Bose–Hubbard model on the two-leg ladder at filling 3/4

Each site of the infinite two-leg ladder holds any number of bosons, n = b†b. A site has 2 leg bonds and 1 rung bond.
H = −Σ_leg K_ij − 3 Σ_rung K_ij + Σ u_i, with K_ij = b_i†b_j + h.c. and u = 5n(n − 1).
Bound e, the lowest energy per site at mean density ⟨n⟩ = 3/4.

Bounds and percentage ranges are rounded outwards (lower ends down, upper ends up). Gaps and other percentages come from the printed numbers.

Anderson's bound writes H as a sum of overlapping cluster Hamiltonians h, each at least its lowest level. A chemical potential handles the density: replacing u by v = u + 1.18n shifts e by 0.885. Each h conserves N = Σ n, so small N can be diagonalized (levels at or near the minimum are rounded down, to certified floors). For the tail of large N, h is bounded by a sum of one-site floors, since ±K_ij ≤ n_i + n_j.
A leg bond has h = −K₁₂ + 0.2(v₁ + v₂). On |1, 1⟩, |2, 0⟩ (symmetrized) it is [0.472, −2; −2, 2.472]. For N = 0…2 the lowest levels are 0, −0.7641, −0.7641. For whole n the floor is n² − 1.764n ≥ n − 1.764 on each end, so h ≥ N − 3.528, which is at least −0.528 from N = 3 on.
A rung bond has 3 times the h of a leg bond.
So e ≥ −0.885 − 0.7641 + 1/2 × (−2.2923) ≥ −2.796.

For the star of bonds around a site, let h be 0.58u + 0.31n at the centre, plus the mean of 0.14u + 0.45n − K over its 2 leg neighbours, plus 0.28u + 0.43n − 1.5K for its rung neighbour. For N = 0…7 the lowest levels are 0, −1.309, −1.654, −1.6788, −1.433, −0.854, 0.011, 1.188. For whole n the floor is 2.9n² − 5.09n ≥ n − 3.19 on the centre, 0.35n² − 0.625n ≥ n − 1.85 on each of 2 tips and 1.4n² − 2.47n ≥ n − 2.07 on one tip, so h ≥ N − 8.96, which is at least −0.96 from N = 8 on. The stars add up to H with u replaced by u + 1.19n, so e ≥ −0.8925 − 1.6788 ≥ −2.572.

Trial states bound e from above. The best Gutzwiller product of one-site states that was found has probabilities P(0), P(1), … ≈ 0.344, 0.565, 0.087, 0.004, <0.001, … with |⟨b⟩| = 0.79. From its unrounded amplitudes, on-site energy 0.977 and hopping −3.086 give e ≤ −2.109. Products of clusters of 2 sites, holding all the rung bonds, give −2.262. Matrix-product states of bond dimension 2, 4, 8 and 12 give −2.321, −2.360, −2.365 and −2.366.

In the table, a cluster's bonds first have equal weights within a class, each with its share of its ends. Then each u, n and bond gets its own weight. The chemical potential is optimized for every entry. Sectors up to the listed N are certified one by one, on symmetric states, which hold the lowest level by Perron–Frobenius. A double star is a bond and every bond that touches it. 'With all neighbours' adds every adjacent site, and all bonds among them. A ball of radius 2 has the sites within two steps of one, and their bonds. An asterisk means that the tail's floor is reached, so a higher N could do better. Gaps from the reweighted bounds to −2.366 are relative to T = 3.16, the size of the hopping energy in the matrix-product state.
clusters | sites | N ≤ | states in the largest sector | e ≥ (equal) | e ≥ (reweighted) | gap | seconds
bonds | 2, 2 | 24 | 13 | −2.796 | −2.796 | 14% | 0.1
stars | 4 | 7 | 70 | −2.581 | −2.572 | 6.5% | 0.1
4-rings | 4 | 7 | 30 | −2.580 | −2.580 | 6.8% | 0.04
double stars | 6, 6 | 12 | 3108 | −2.487 | −2.459 | 2.9% | 2
two 4-rings on one bond | 6 | 10 | 784 | −2.452 | −2.440 | 2.3% | 0.3
bonds with all neighbours | 6, 6 | 10 | 1512 | −2.458 | −2.440 | 2.3% | 1
balls of radius 2 | 8 | 15 | 85602 | −2.441 | −2.424* | 1.8% | 33
4-rings with all neighbours | 8 | 15 | 42636 | −2.443 | −2.420 | 1.7% | 8

Once averaged over the lattice's symmetries, a state has the same ⟨n⟩, ⟨u⟩ and ⟨K⟩ throughout each class, and reweighting exploits that. The optimum of the equally weighted 4-rings with all neighbours has these uncertified averages:
part | averages | its best share of the class's u or K
α: 4 sites of degree 3 | ⟨n⟩ = 0.75, ⟨u⟩ = 0.788 | 0.85
β: 4 sites of degree 2 | ⟨n⟩ = 0.75, ⟨u⟩ = 0.748 | 0.15
2 leg bonds α–α | ⟨K⟩ = 1.17 | 0.50
2 rung bonds α–α | ⟨K⟩ = 1.32 | 0.88
4 leg bonds α–β | ⟨K⟩ = 1.21 | 0.50
2 rung bonds β–β | ⟨K⟩ = 1.36 | 0.12
After reweighting, ⟨u⟩ = 0.779 on sites, ⟨K⟩ = 1.19 on leg bonds and ⟨K⟩ = 1.34 on rung bonds. Leaving the weights of n, of u or of the bonds unoptimized gives −2.422, −2.441 or −2.442. With all weights free, also making equivalent sites agree on every P(n) up to n = 4 adds nothing visible. At the reweighted optimum (−2.420) the 8-site cluster has N = 6, and P(n) ≈ 0.327, 0.598, 0.074, 0.001, <0.001, … on a site of degree 3, against 0.328, 0.595, 0.075, 0.002, <0.001, … in the matrix-product state. Thus −2.420 ≤ e ≤ −2.366, and the Gutzwiller bound is too high by 8.1% to 9.9% of T.

With the hopping scaled by s, using reweighted two 4-rings on one bond:
s | e ≥ | Gutzwiller e ≤ | its largest |⟨b⟩|
1/4 | −0.388 | −0.290 | 0.54
1/2 | −0.960 | −0.743 | 0.66
3/4 | −1.661 | −1.372 | 0.75
5/4 | −3.264 | −2.904 | 0.81
3/2 | −4.116 | −3.735 | 0.82
2 | −5.870 | −5.457 | 0.84
As e is concave in s, the true hopping energy at s = 1 is at least (−4.116 + 2.366)/0.5 = −3.5 and at most (−2.366 + 1.661)/0.25 = −2.82.